Lowest level of a polyomino of 18 squares with repulsive walls

· · · A · · ·
· · B C D E F
· G H I J K L
M N O P Q R ·

In the union of these 18 unit squares, a particle has the energy ∫|∇ψ|² + ∮αψ², so that ∂ψ/∂n + αψ = 0 on the boundary. Here α = 2 on every wall. Bound the lowest eigenvalue λ, in the continuum. Also bound s = ∫ψ² over the walls with α = 2, for the normalized ground state.

Bounds are rounded outwards (lower ones down, upper ones up). Gaps and the bounds on s come from the printed numbers.

A constant ψ gives λ ≤ (2×22)/18 = 22/9. Along a straight run of squares, the energy per unit probability is at least the lowest level of an interval with the same length and end coefficients.

direction | runs | length | α at the ends | level ≥
along x | A | 1 | 2, 2 | 2.9606
along x | BCDEF | 5 | 2, 2 | 0.2761
along x | GHIJKL, MNOPQR | 6 | 2, 2 | 0.2023
along y | ACIP | 4 | 2, 2 | 0.3997
along y | BHO, DJQ, EKR | 3 | 2, 2 | 0.6319
along y | FL, GN | 2 | 2, 2 | 1.1596
along y | M | 1 | 2, 2 | 2.9606

No square's two runs are cheaper than I's, so slicing gives λ ≥ 0.602.

From above, try a piecewise bilinear ψ with these corner values:

 ·  ·  ·  1  1  ·  ·  ·
 ·  ·  2  6  7  6  4  1
 ·  1  6 14 17 15  9  3
 0  3  9 15 17 14  6  1
 0  2  4  6  7  6  2  ·

Summed over A to R, ∫|∇ψ|² = (184 + 448 + 514 + 556 + 406 + 204 + 220 + 322 + 40 + 40 + 322 + 220 + 40 + 166 + 406 + 556 + 514 + 448)/6 = 2803/3 and ∫ψ² = (598 + 1984 + 4612 + 4834 + 2800 + 750 + 922 + 4516 + 8950 + 8950 + 4516 + 922 + 76 + 808 + 2800 + 4834 + 4612 + 1984)/36 = 14867/9. The integral of ψ² is 1031/3 where α = 2. So λ ≤ 14595/14867 ≤ 0.9818.

Hersch's method gives each shared edge its own number p, and adds p∫ψ² over that edge to the energy on one side and −p∫ψ² on the other, which changes nothing in total. Each square then separates into intervals with these Robin coefficients at their ends (α at walls), and λ is at least the lowest square's level. The table gives each interval's two coefficients and its ground state, with rounded constants and coordinates measured within the square, and adds up the exact levels, each rounded down.

square | x ends: ground state | y ends: ground state | level ≥
A | (2, 2): cos(1.72x − 0.86) | (−1.46, 2): sinh(1.43(1−y) + 0.90) | 2.9606 − 2.0529 = 0.9077
B | (2, −0.413): sin(0.701x + 0.34) | (−0.454, 2): sin(0.646(1−y) + 0.31) | 0.4918 + 0.4169 = 0.9087
C | (0.413, 0.052): cos(0.648x − 0.57) | (−0.317, 1.46): sin(0.699(1−y) + 0.45) | 0.4195 + 0.4879 = 0.9074
D | (−0.052, 0.294): cos(0.458x + 0.11) | (−0.295, 2): sin(0.836(1−y) + 0.40) | 0.2095 + 0.6983 = 0.9078
E | (−0.294, 0.645): sin(0.380(1−x) + 0.53) | (−0.256, 2): sin(0.874(1−y) + 0.41) | 0.1443 + 0.7636 = 0.9079
F | (−0.645, 2): sin(0.212(1−x) + 0.11) | (−0.195, 2): sin(0.929(1−y) + 0.43) | 0.0447 + 0.8631 = 0.9078
G | (2, −0.877): sinh(0.680x + 0.35) | (0.153, 2): sin(1.17(1−y) + 0.53) | −0.4629 + 1.3712 = 0.9083
H | (0.877, −0.316): sin(0.488x + 0.51) | (0.263, 0.454): cos(0.818y − 0.31) | 0.2385 + 0.6689 = 0.9074
I | (0.316, 0.009): cos(0.543x − 0.53) | (0.329, 0.317): cos(0.783y − 0.40) | 0.2952 + 0.6126 = 0.9078
J | (−0.009, 0.339): cos(0.542x + 0.017) | (0.353, 0.295): cos(0.783y − 0.42) | 0.2939 + 0.6137 = 0.9076
K | (−0.339, 0.9): sin(0.464(1−x) + 0.48) | (0.492, 0.256): cos(0.832y − 0.53) | 0.2150 + 0.6926 = 0.9076
L | (−0.9, 2): sinh(0.719(1−x) + 0.38) | (2, 0.195): sin(1.19y + 0.54) | −0.5168 + 1.4263 = 0.9095
M | (2, −1.46): sinh(1.43x + 0.90) | (2, 2): cos(1.72y − 0.86) | −2.0529 + 2.9606 = 0.9077
N | (1.46, −0.605): sinh(0.148x + 0.10) | (2, −0.153): sin(0.964y + 0.45) | −0.0221 + 0.9296 = 0.9075
O | (0.605, −0.269): sin(0.395x + 0.58) | (2, −0.263): sin(0.867y + 0.41) | 0.1556 + 0.7520 = 0.9076
P | (0.269, 0.02): cos(0.518x − 0.48) | (2, −0.329): sin(0.800y + 0.38) | 0.2680 + 0.6401 = 0.9081
Q | (−0.02, 0.374): cos(0.556x + 0.036) | (2, −0.353): sin(0.774y + 0.37) | 0.3092 + 0.5985 = 0.9077
R | (−0.374, 2): sin(0.749(1−x) + 0.36) | (2, −0.492): sin(0.588y + 0.29) | 0.5615 + 0.3459 = 0.9074

Hence λ ≥ 0.9074, set by C, H and R. Subdividing tightens this. Each row below uses the optimal p on its grid for the lower bound, and Rayleigh–Ritz with piecewise biquadratic functions for the upper one. Graded parts grow as 1:3:5:… from both ends.

parts per side | numbers p | functions | lower | upper | gap/upper | time
1 | 25 | 95 | 0.9078 | 0.9154 | 0.83% | 10 ms
2 equal | 122 | 333 | 0.9112 | 0.9144 | 0.35% | 20 ms
4 graded | 532 | 1241 | 0.91317 | 0.91404 | 0.095% | 50 ms
8 graded | 2216 | 4785 | 0.91376 | 0.91400 | 0.026% | 0.2 s
16 graded | 9040 | 18785 | 0.913934 | 0.913994 | 0.0066% | 1.0 s

If α = 2 is changed to β, the old ground state shows that the new level is at most 0.913994 + (β − 2)s.

β | lower | upper | hence
1 | 0.66226 | 0.66232 | s ≤ 0.252
1.8 | 0.87679 | 0.87689 | s ≤ 0.187
2.2 | 0.94667 | 0.94680 | s ≥ 0.163
3 | 1.0469 | 1.0472 | s ≥ 0.132

The best biquadratic trial state has s = 0.174, with 39.5% along the bottom of MNOPQR, 22.7% along the top of DEF, 5.9% along the left of B, 5.7% along the top of B and 26.2% along the other ten.